Closed-form bounds for a C₂₁H₁₅ radical with four hexagons in the Hubbard model

The molecule is C₂₁H₁₅, with the SMILES C=C(c1ccccc1)c1cc2c3c(cccc3c1)C=C[CH]2. Its 21 carbons, numbered in that order, have one π orbital each, and the 24 bonds are 1–2–…–8, 9–10–…–18, 19–20–21, 2–9, 3–8, 9–18, 11–21, 12–17 and 13–19. The Hamiltonian is H = −t Σ hᵢⱼ + U Σ nᵢ↑nᵢ↓, where hᵢⱼ = Σσ (c†ᵢσ cⱼσ + h.c.) hops along a bond. Here t = 1 and U = 12, so energies are in units of t.

We bracket E₀, the lowest energy of this finite lattice model with 21 π electrons, from the bond graph and its spectrum. Working figures are rounded, while bounds come from interval arithmetic.

Bounds are rounded outwards (lower ones down, upper ones up), and working figures to the nearest. Gaps and percentages come from the printed bounds, and a percentage after “at least” is rounded down.

The graph is bipartite, with the 11 atoms 2, 4, 6, 8, 10, 12, 14, 16, 18, 19 and 21 on one sublattice and 10 on the other, so by Lieb's theorem the ground state has spin 1/2. Its adjacency matrix A has one zero eigenvalue, and the others are ±x, where y = x² solves y¹⁰ − 24y⁹ + 242y⁸ − … + 216 = 0. So x = 2.489324, 2.218305, 1.850081, 1.732051, 1.461762, 1 (four times) and 0.568194. Dropping the repulsion gives E₀ ≥ −2Σx ≥ −28.640.

At half filling the repulsion equals 6Σ(nᵢ − 1)². Give each atom all of its repulsion and half of each hop. Its d neighbours act as one orbital with hopping √d/2, so that star's lowest energy is 3 − √(9 + d). With one of degree 1, 13 of degree 2 and seven of degree 3, E₀ ≥ −0.1623 − 13×0.3167 − 7×0.4642 = −7.5288.

Langer and Mattis's bound splits H − 63 by spin, into two copies of Tσ + 3Σsᵢ(nᵢσ − ½), where Tσ is one spin's hopping and sᵢ = 2nᵢ,−σ − 1 = ±1 is conserved. With s the diagonal matrix of those signs, each is at least −½tr√(A² + 9 − 3(As + sA)). Changing sign on one sublattice reverses only the last term, so by concavity it can be dropped:
E₀ ≥ 63 − tr√(A² + 9) ≈ 63 − 2(3.8983 + 3.7311 + 3.5246 + 3.4641 + 3.3372 + 4×3.1623 + 3.0533) − 3 = −7.3156, and the certified bound is E₀ ≥ −7.316.

Counting closed walks avoids the eigenvalues. From tr A² = 48, Jensen's inequality gives E₀ ≥ 63 − 21√(16/7 + 9) ≥ −7.548. The graph has 24 bonds, 34 two-bond paths, 48 three-bond paths, seven three-armed stars and four 6-cycles, so tr A⁴ = 2×24 + 4×34 = 184 and tr A⁶ = 2×24 + 12×34 + 6×48 + 12×7 + 12×4 = 876. The Gauss rule with these moments of y = x² has nodes at the roots of 390y² − 2391y + 2048, 1.0294 and 5.1014, with weights 14.5209 and 6.4791. It can only overestimate √(y + 9), whose fourth derivative is negative, so E₀ ≥ −7.317, which recovers 99.6% of the 0.232 that Jensen lost.

For upper bounds, let the two spins fill the negative levels of −A with opposite staggered potentials ±Δ. At Δ = 5.8, with ω = √(x² + Δ²), each eigenvalue ±x contributes −x²/ω to the hopping energy and Δ/ω to the total staggered moment.

x | eigenvalues | ω | x²/ω | Δ/ω
2.489324 | 2 | 6.311635 | 0.981795 | 0.918938
2.218305 | 2 | 6.209740 | 0.792445 | 0.934017
1.850081 | 2 | 6.087922 | 0.562228 | 0.952706
1.732051 | 2 | 6.053098 | 0.495614 | 0.958187
1.461762 | 2 | 5.981367 | 0.357234 | 0.969678
1.000000 | 8 | 5.885576 | 0.169907 | 0.985460
0.568194 | 2 | 5.827765 | 0.055398 | 0.995236
0.000000 | 1 | 5.800000 | 0.000000 | 1.000000

The hopping energy is −7.848684, and the moment per atom is m = 0.9686288. Each atom's double occupancy is (1 − mᵢ²)/4, and uneven moments only lower the total, so this spin-density wave's repulsion is at most 63(1 − m²) ≈ 3.890770, and E₀ ≤ −3.957. A self-consistent unrestricted determinant reaches −3.961, with |n↑ − n↓| = 0.99 (1), 0.97 (4, 5, 6, 7, 8, 10, 14, 15, 16, 18, 19, 20, 21) and 0.96 (2, 3, 9, 11, 12, 13, 17) on the atoms in brackets.

A product of singlets puts the six-electron ground state on the hexagons {3, 4, 5, 6, 7, 8} and {9, 10, 11, 12, 17, 18} (at most −1.3998 each) and the two-electron one on 1–2, 13–19, 15–16 and 20–21 (6 − √40 = −0.3246 each), and leaves one electron on atom 14. The other eight bonds average to zero, so E₀ ≤ −4.097.

With the product of singlets, −7.316 ≤ E₀ ≤ −4.097, a gap of 79% of that state's binding energy from separate atoms. A matrix-product state of bond dimension 200 reaches −5.190, so at least 33% of that gap is on the upper side. Redoing the closed-form constructions at other U gives:

U | E₀ ≥ | ≤ spin-density wave | ≤ product of singlets | gap to the best of these
0.5 | −26.271 | −26.020 | −21.612 | 0.96%
1 | −24.156 | −23.408 | −19.448 | 3.2%
2 | −20.613 | −18.252 | −15.763 | 13%
4 | −15.595 | −11.021 | −10.651 | 42%
8 | −10.102 | −5.861 | −5.984 | 69%
16 | −5.686 | −2.982 | −3.105 | 83%